Magnetization steps of spins 3/2 on a ring of 5 with one edge capped

All 6 sites have spin s = 3/2. H = Σ J Sᵢ·Sⱼ over 7 bonds:
J = 1 on 1–2, 1–5, 1–6, 2–3, 2–6, 3–4, 4–5
Bound the lowest energy E(S) of each total spin. With M the total Sᶻ, which M are provably the ground state's in H − hM?

Bounds on E(S) are rounded outwards (lower ones down, upper ones up), and the largest ε is rounded up. Gaps, steps and percentages come from the printed numbers.

The polarized state has E(9) = 7×2.25 = 15.75. A magnon Σ uᵢS⁻ᵢ lowers this by ε if εuᵢ = Σⱼ J sⱼ(uᵢ − uⱼ). Here Σⱼ J sⱼ is 4.5 on {1,2} and 3 on {3,4,5,6}, which leads to ε(ε − 3/2)(ε − 9/2)(ε − 6)(ε² − 9ε + 63/4) = 0. The largest ε is the top root of ε² − 9ε + 63/4, just under 6.6214. With each spin split into 2s spins 1/2, magnons are bosons whose hard cores and SᶻSᶻ repulsion (J > 0) only raise the energy, so E(9 − k) ≥ 15.75 − 6.6214k, and ε is the saturation field.

For S = 3, split H − 2.5M into solvable pieces, whose minima add up to a lower bound. S(A) sums the spins on the sites A, and a ⊗ b → c gives the sizes of two spins and of their sum. M′ is a piece's own M:
  S₁·S₅ − M′ is least at 3/2 ⊗ 3/2 → 0: −3.75 − 1×0 = −3.75; likewise S₂·S₃
  0.8 S₃·S₄ − M′ is least at 3/2 ⊗ 3/2 → 1: 0.8×(−2.75) − 1×1 = −3.2; likewise S₄·S₅
  0.2 S₄·S(3,5) − 0.5M′ is least at 3/2 ⊗ 3 → 3/2: 0.2×(−6) − 0.5×(3/2) = −1.95
  0.5 S(1,2,6)² − 1.5M′ is least at spin 1/2: 0.5×0.75 − 1.5×(1/2) = −0.375
Bonds in several pieces get their full J: 0.8 + 0.2 = 1 on 3–4 (and bonds equivalent by symmetry). The pieces' fields total 1.5 + 1 = 2.5 on 1, 2; 2×1 + 0.5 = 2.5 on 3, 4, 5; 1.5 on 6. The field missing on single spins costs at most 1×(3/2) = 1.5. Subtract the squares' s(s+1) terms, 5.625. The sum is −2×3.75 − 2×3.2 − 1.95 − 0.375 − 1.5 − 5.625 = −23.35, so at M = S, E(S) ≥ −23.35 + 2.5S.

A moment bound minimizes ⟨H⟩ requiring only ⟨O†O⟩ ≥ 0 for spin polynomials O of a given degree (at degree 3, scalars and vectors on connected sites), and that S² acts as S(S+1) in the moments used. From degree 2 it also uses two facts about a sector's lowest state: ⟨[H, Sᵢ·Sⱼ×Sₖ]⟩ = 0, and ⟨[O, [H, O]]⟩ ≥ 0 for O = Σ c Sᵢ·Sⱼ. At S = 3 the sizes are 9 (<0.1 s), 75 (<0.1 s) and 247 (<0.1 s) moments. Certified bounds on E(S), with the pieces retuned for each S:
S | multiplets | magnons ≥ | pieces ≥ | degree 1 ≥ | degree 2 ≥ | degree 3 ≥ | trial ≤
8 | 5 | 9.128 | 8.250 | 4.321 | 9.051 | 9.128 | 9.129
7 | 15 | 2.507 | 1.750 | −1.021 | 3.274 | 3.444 | 3.491
6 | 35 | −4.115 | −3.750 | −5.670 | −1.687 | −1.456 | −1.272
5 | 64 | −10.736 | −8.536 | −9.635 | −5.882 | −5.632 | −5.303
4 | 96 | −17.357 | −12.750 | −12.923 | −9.323 | −9.086 | −8.793
3 | 120 | −23.979 | −15.850 | −15.541 | −12.012 | −11.813 | −11.640
2 | 120 | −30.600 | −17.250 | −17.498 | −13.981 | −13.829 | −13.740
1 | 90 | −37.222 | −17.250 | −18.799 | −15.268 | −15.152 | −15.105
0 | 34 | −43.843 | −17.250 | −18.751 | −15.666 | −15.574 | −15.564

Relative to the spectrum's width, about 15.75 + 15.564 = 31.314, the worst gaps to the trial energies are 90% for magnons (at S = 0), 13% for pieces (at S = 3), 15% for degree 1 (at S = 8), 1.8% for degree 2 (at S = 5) and 1.1% for degree 3 (at S = 5).

M = S is lowest wherever its trial energy − hS is below the lower bound − hS′ of every other spin S′. That proves these steps below saturation:
  M = 0 between h = 0 and −15.152 + 15.564 = 0.412
  M = 1 between h = −15.105 + 15.574 = 0.469 and −13.829 + 15.105 = 1.276
  M = 2 between h = −13.74 + 15.152 = 1.412 and −11.813 + 13.74 = 1.927
  M = 3 between h = −11.64 + 13.829 = 2.189 and −9.086 + 11.64 = 2.554
  M = 4 between h = −8.793 + 11.813 = 3.02 and −5.632 + 8.793 = 3.161
  M = 5 between h = −5.303 + 9.086 = 3.783 and −1.456 + 5.303 = 3.847
  M = 6 between h = −1.272 + 5.632 = 4.36 and 3.444 + 1.272 = 4.716
  M = 7 between h = 3.491 + 1.456 = 4.947 and 9.128 − 3.491 = 5.637
  M = 8 between h = 9.129 − 3.444 = 5.685 and 15.75 − 9.129 = 6.621
The widest of these, at 8/9 of the full M, spans 14% of the saturation field.